Is there a gap in a four-state chain with the moves 02 ↔ 20 and 12 ↔ 30?

Each site of an infinite chain has the states |0⟩, |1⟩, |2⟩, |3⟩, and H = Σhᵢ, where hᵢ acts on 2 consecutive sites as 2P₁ + 2P₂ + P₃, with orthogonal projectors on
P₁: |02⟩ − 3|20⟩
P₂: 3|12⟩ − 2|30⟩
P₃: |21⟩
Bound Δ, the infimum of the positive spectrum over all finite defects and domain walls between zero-energy states.

All bounds are rounded outwards (lower ones down, upper ones up). The percentage width comes from the printed bounds.

The moves conserve the counts N(1) − N(2) and N(1) + N(3). Up to period 3, the repeating patterns on which no term acts are 0, 1, 2, 3, 01, 13, 23, 001, 011, 031, 113, 133, 223 and 233.

Upper bounds. H maps a finite defect in such patterns only to other shapes and positions of it, and any positive level among these is at least Δ. A search of hundreds of defects for low levels gave these examples:
- …222 122 333…, …222 302 333… and …222 320 333… form a closed class, which stays in place. On it 65H = [[155,−60,0], [−60,53,−39], [0,−39,117]]. Here the lowest level is at most 0.2003, a root of 65x³ − 325x² + 422x − 72.
- …111 212 333…, …111 230 333…, …111 3012 333… and …111 3030 333… form a closed class, which stays in place. On it 13H = [[49,−12,−12,0], [−12,26,0,−12], [−12,0,26,−12], [0,−12,−12,16]]. Here the lowest level is at most 0.07051, a root of 169x³ − 1183x² + 1898x − 128.
- …111 2122 333…, …111 2302 333…, …111 2320 333…, …111 30122 333…, …111 30302 333… and …111 30320 333… form a closed class, which stays in place. On it 65H = [[245,−60,0,−60,0,0], [−60,143,−39,0,−60,0], [0,−39,207,0,0,−60], [−60,0,0,130,−60,0], [0,−60,0,−60,93,−39], [0,0,−60,0,−39,157]]. Here the lowest level is at most 0.06503.
- …111 21 222… reaches more than 1000 shapes. Keeping 3, 10, 40, 200, 1000 of them, always adding the narrowest neighbour (widths up to 3, 7, 22, 102, 502), and minimizing ⟨H²⟩/⟨H⟩, which ignores zero modes, gives Δ ≤ 2.11, 0.0691, 0.06434, 0.06434, 0.06434.

On 3 sites, h₁+h₂ splits the strings on which it acts into connected classes:
002 020 200 (and 1 more with this spectrum): [[1,−3,0], [−3,10,−3], [0,−3,9]]/5, eigenvalues 0, 7/5, 13/5
012 030 (and 4 more with this spectrum): [[18,−12], [−12,8]]/13, eigenvalues 0, 2
021 201: [[6,−3], [−3,9]]/5, characteristic polynomial 5x² − 15x + 9, eigenvalues (15 − 3√5)/10, (15 + 3√5)/10
102 120 300: [[13,−39,0], [−39,207,−60], [0,−60,40]]/65, characteristic polynomial x(65x² − 260x + 98), eigenvalues 0, 0.421, 3.58
121 301 (and 1 more with this spectrum): [[31,−12], [−12,8]]/13, characteristic polynomial 13x² − 39x + 8, eigenvalues (39 − √1105)/26, (39 + √1105)/26
122 302 320: [[90,−60,0], [−60,53,−39], [0,−39,117]]/65, characteristic polynomial x(65x² − 260x + 252), eigenvalues 0, 1.65, 2.35
210 (and 4 more with this spectrum): 1

Lower bounds. Let εₘ be the least nonzero level of m consecutive terms with open ends. Terms more than 1 apart commute, so their products are ≥ 0, and ‖h‖ ≤ 2. Squaring the block and adding its translates, as Knabe did, then gives Δ ≥ (mεₘ − 2)/(m − 1), which no length below makes positive. More flexibly, a semidefinite program makes Σᵢⱼhᵢhⱼ/(m − |i − j|) − γΣhᵢ/m + Y⊗1 − 1⊗Y ≥ 0 on the block, where Y acts on the excited states of m − 1 terms, within each class of strings that they connect. Over all translates Y cancels and only distant products are missing, so H² ≥ γH and Δ ≥ γ.
m | largest matrix | εₘ ≥ | in the class of | unknowns in Y | γ | seconds
2 | 3 | 0.2214 | 121 | 3 | fails (≈ −0.91) | 0.02
3 | 6 | 0.0705 | 1212 | 31 | fails (≈ −0.18) | 0.08
4 | 10 | 0.0650 | 12122 | 221 | 0.0220 | 1
5 | 20 | 0.0644 | 121222 | 1356 | 0.06359 | 8

What mattered at m = 5. Each version of that inequality is limited by a worst block state (uncertified), whose products at distance 0, 1, … add up to about the best γ, in units of its energy. With Y = 0 it has 17, 22, 42, 18, 1% of its energy on successive terms, whereas Y forces equal shares.
version | % of its energy in the leading parts of h | products by distance | γ
Y = 0 | P₃: 42, P₂: 35, P₁: 23 | 1.575, −1.812, 0.035, 0.007, 0.0002 | none
no products beyond distance 1 | P₃: 65, P₂: 35 | 1.353, −1.737 | none
full | P₃: 73, P₂: 26, the rest: 1 | 1.2678, −1.3875, 0.1824, 0.0008, ≈0 | 0.06359

So 0.06359 ≤ Δ ≤ 0.06434, a width of 1.2% of the upper bound.